Weighted clusters for the spin-1/2 Heisenberg model on a 3/8-depleted face-centred cubic lattice, J = (1, 1, 1)

Spins 1/2 sit on an infinite face-centred cubic lattice with 3/8 of its sites removed. Its 3D cell has five sites (A, B1, B2, C1, C2), and B1(0,0,1) is B1 shifted by (0,0,1) cells. Each cell's 16 bonds form three symmetry classes:
class 1, J₁ = 1: A–B1, A–B1(0,0,1), A–B2, A–B2(0,1,0) (making sheets)
class 2, J₂ = 1: B1–C1(0,0,−1), B1–C1(1,0,−1), B1–C2, B1–C2(1,0,0), B2–C1, B2–C1(1,0,0), B2–C2(0,−1,0), B2–C2(1,−1,0) (making sheets)
class 3, J₃ = 1: A–C1, A–C1(1,0,0), A–C2, A–C2(1,0,0) (making one-dimensional strands)
H = Σ J Sᵢ·Sⱼ counts each bond once, with ħ = 1. Bound the ground-state energy per site, e.

Bounds are rounded outwards (lower ones down, upper ones up), and a tiny safety margin can shift even round values. Unless stated otherwise, gaps and percentages come from the printed numbers.

Let c₁, c₂, c₃ be the means of ⟨S·S⟩ over each class. Then e = 0.8 c₁ + 1.6 c₂ + 0.8 c₃. Adding angular momenta shows 2c₁ + 4c₂ + 2c₃ ≥ −2 on a square pyramid (A, B1, B2(0,1,0), C2, C2(1,0,0)). Multiplying by 0.4 gives e ≥ −0.8000.

Any state bounds e from above. These repeat a unit along the given cell vectors, perhaps with commuting or disjoint gates on top, so that interval arithmetic can evaluate them on the infinite lattice.
optimized unit | repeated by | e ≤
five unentangled spins | (1,0,0) (0,1,0) (0,0,1) | −0.45 + 10⁻⁶
five spins with 16 commuting gates exp(−iθSᶻSᶻ), one a bond, in local axes | (1,0,0) (0,1,0) (0,0,1) | −0.5823
one 15-site cluster | (1,1,−1) (1,0,1) (1,−1,0) | −0.5528
one 15-site cluster joined by three 4-site gates | (1,1,−1) (1,0,1) (1,−1,0) | −0.5913

For Anderson's cluster bound, spread one cell's total couplings, 4 for c₁, 8 for c₂ and 4 for c₃, over the matching terms in a cluster, to make an operator W. Averaged over its symmetry copies, ⟨W⟩ = 5e in the ground state, so e ≥ λ/5 for its lowest eigenvalue λ. The weights can be tuned, and other terms added with weights that cancel over equivalent places, since neither changes that average. These are six of 50 clusters tried with tuned weights, each the best trade-off of bound and simplicity in its size range, except V, picked as a weaker contrast:
I, a class-2 square with one of its 13 neighbours: B1, C2, B2(0,1,0), C2(1,0,0), A
II, a class-2 square with one of its 13 neighbours and two further sites: B1, C2, B2(0,1,0), C2(1,0,0), A, C1, C1(1,0,0)
III, B1 with its six neighbours and four further sites: B1, A, A(0,0,−1), B2(0,1,0), B2(0,0,−1), C2, C1(0,0,−1), C2(1,0,0), C1(1,0,−1), B1(1,0,0), B1(−1,0,0)
IV, B1 with its six neighbours and six further sites: B1, A(0,0,−1), C1(0,0,−1), C1(1,0,−1), A, C2, C2(1,0,0), B2(0,0,−1), B2(0,1,0), B1(1,0,0), B1(−1,0,0), A(1,0,−1), A(−1,0,−1)
V, A with its eight neighbours and four further sites: A, B1, B2, B1(0,0,1), B2(0,1,0), C1, C2, C1(1,0,0), C2(1,0,0), A(0,1,0), A(0,−1,0), A(0,0,1), A(0,0,−1)
VI, a class-2 square with its twelve neighbours: B1, C2, B1(−1,0,0), C1(0,0,−1), A, A(−1,0,0), A(0,0,−1), A(−1,0,−1), B2(0,1,0), B2(0,0,−1), B2(−1,1,0), B2(−1,0,−1), C2(1,0,0), C2(−1,0,0), C1(1,0,−1), C1(−1,0,−1)

The table has certified lower bounds on e, with the number of free weights in brackets. The gap is from a row's best bound to the best trial state's energy, relative to that energy's magnitude, 0.5913.
cluster | sites | bonds by class | equal weights | tuned weights | added pair terms | added four-site terms | gap | seconds
I | 5 | 2+4+2 | −0.8001 | none free | none free | none free | 35% | <0.1
II | 7 | 2+4+4 | −1.0498 | −0.8001 (1) | −0.8001 (2) | −0.8001 (5) | 35% | <0.1
III | 11 | 4+12+4 | −0.8058 | −0.7364 (3) | none free | −0.7360 (6) | 24% | 0.2
IV | 13 | 6+12+6 | −0.7755 | −0.7059 (11) | −0.6998 (22) | not run | 18% | 2
V | 13 | 8+8+4 | −0.9864 | −0.8001 (1) | none free | none free | 35% | 0.6
VI | 16 | 8+16+8 | −0.7426 | −0.6810 (5) | −0.6723 (11) | not run | 14% | 20
On VI, tuned weights close 41% of the gap from −0.7426 and added pair terms 5.8%. The 11 sites of III beat the 13 of V by 0.0641.

Number the sites of VI from 1 to 16. Each row's terms share its weight evenly.
for | terms | equal weight | mean in a ground state of that W | tuned weight
c₁ | 1–5, 1–7, 3–6, 3–8 | 2 | −0.214 | 3.2
c₁ | 5–9, 6–11, 7–10, 8–12 | 2 | −0.131 | 0.8
c₂ | 1–2, 1–4, 2–3, 3–4 | 2 | −0.138 | 4.2
c₂ | 1–13, 1–15, 3–14, 3–16 | 2 | −0.280 | 1.9
c₂ | 2–9, 2–11, 4–10, 4–12 | 2 | −0.280 | 1.9
c₂ | 9–13, 10–15, 11–14, 12–16 | 2 | −0.468 | 0
c₃ | 2–5, 2–6, 4–7, 4–8 | 2 | −0.214 | 3.2
c₃ | 5–13, 6–14, 7–15, 8–16 | 2 | −0.131 | 0.8
Equal weights let c₂ be −0.468 on 9–13 but −0.138 on the equivalent 1–2. Tuning gives these two terms the weights 0 and 1.1, and both means become −0.268 in a mixture of the tuned W's lowest states. For total Sᶻ = 0, 1, 2, 3, 4, W's lowest levels are −3.4055, −3.3722, −3.3121, −3.2304, −3.1105, and no other sector goes below the least of them. With these rounded weights, interval Cholesky factorization proves W ≥ −3.4055, so e ≥ −0.6811. The table's −0.6810 comes from a separate certificate, with the weights tuned to seven decimals.

That optimum still tells apart operators that the lattice makes equivalent. Added terms equalize the sets (a), (b) and (c) in turn, each the best of up to four tried, using three of the six further free weights.
set | added terms | mean just before its turn | weight
(a) | S·S on 1–14, 1–16, 3–13, 3–15 | −0.144 | 0.312
(a) | S·S on 9–14, 10–16, 11–13, 12–15 | −0.239 | −0.312
(b) | S·S on 2–10, 2–12, 4–9, 4–11 | −0.138 | 0.326
(b) | S·S on 9–15, 10–13, 11–16, 12–14 | −0.279 | −0.326
(c) | S·S on 1–6, 1–8, 3–5, 3–7 | −0.020 | 0.084
(c) | S·S on 5–11, 6–9, 7–12, 8–10 | −0.045 | −0.084
The eight earlier weights are now 3.226, 0.774, 4.163, 1.885, 1.957, −0.005, 3.335, 0.665. With this rounding, W ≥ −3.3636, so e ≥ −0.6728, a gain of 0.0083. With unrounded weights, the three steps bring 37%, 60% and 3% of the gain. The table's −0.6723 comes from a separate certificate, with all eleven free weights tuned to seven decimals.

The best lower bound is the table's entry for VI with added pair terms, whose certificate isn't printed. So −0.6723 ≤ e ≤ −0.5913, which is 0.1413 to 0.2223 below the unentangled state's −0.45. Diagonalizing 20 sites with periods (2,0,0) (0,1,1) (0,1,−1) gives an uncertified −0.6795, which the lower bound rules out for the infinite lattice.
uncertified mean | optimum of cluster VI | best trial state | difference × coefficient in e
c₁ | −0.1539 | −0.0843 | 0.0557
c₂ | −0.2663 | −0.2755 | −0.0147
c₃ | −0.1539 | −0.1040 | 0.0399
The last column adds up to 0.0809, which differs from cluster VI's gap of 0.0810 owing to rounding.

Retuning cluster IV, without added terms, at other values of J₃ gives these bounds, beside its uncertified means:
J₃ | e ≥ | c₁ | c₂ | c₃
0.25 | −0.7452 | −0.34 | −0.33 | 0.24
0.5 | −0.6976 | −0.33 | −0.33 | 0.24
0.75 | −0.6710 | −0.14 | −0.31 | −0.11
1.25 | −0.7528 | −0.09 | −0.27 | −0.25
1.5 | −0.8057 | −0.09 | −0.25 | −0.28
2 | −0.9283 | 0.07 | −0.25 | −0.36
Used as a trial state at another J₃, the original ground state has energy e + (0.8 c₃)(J₃ − 1), which can't be below that row's bound. Since e ≤ −0.5913, J₃ = 2 gives c₃ ≥ (−0.9283 + 0.5913)/0.8 ≥ −0.422.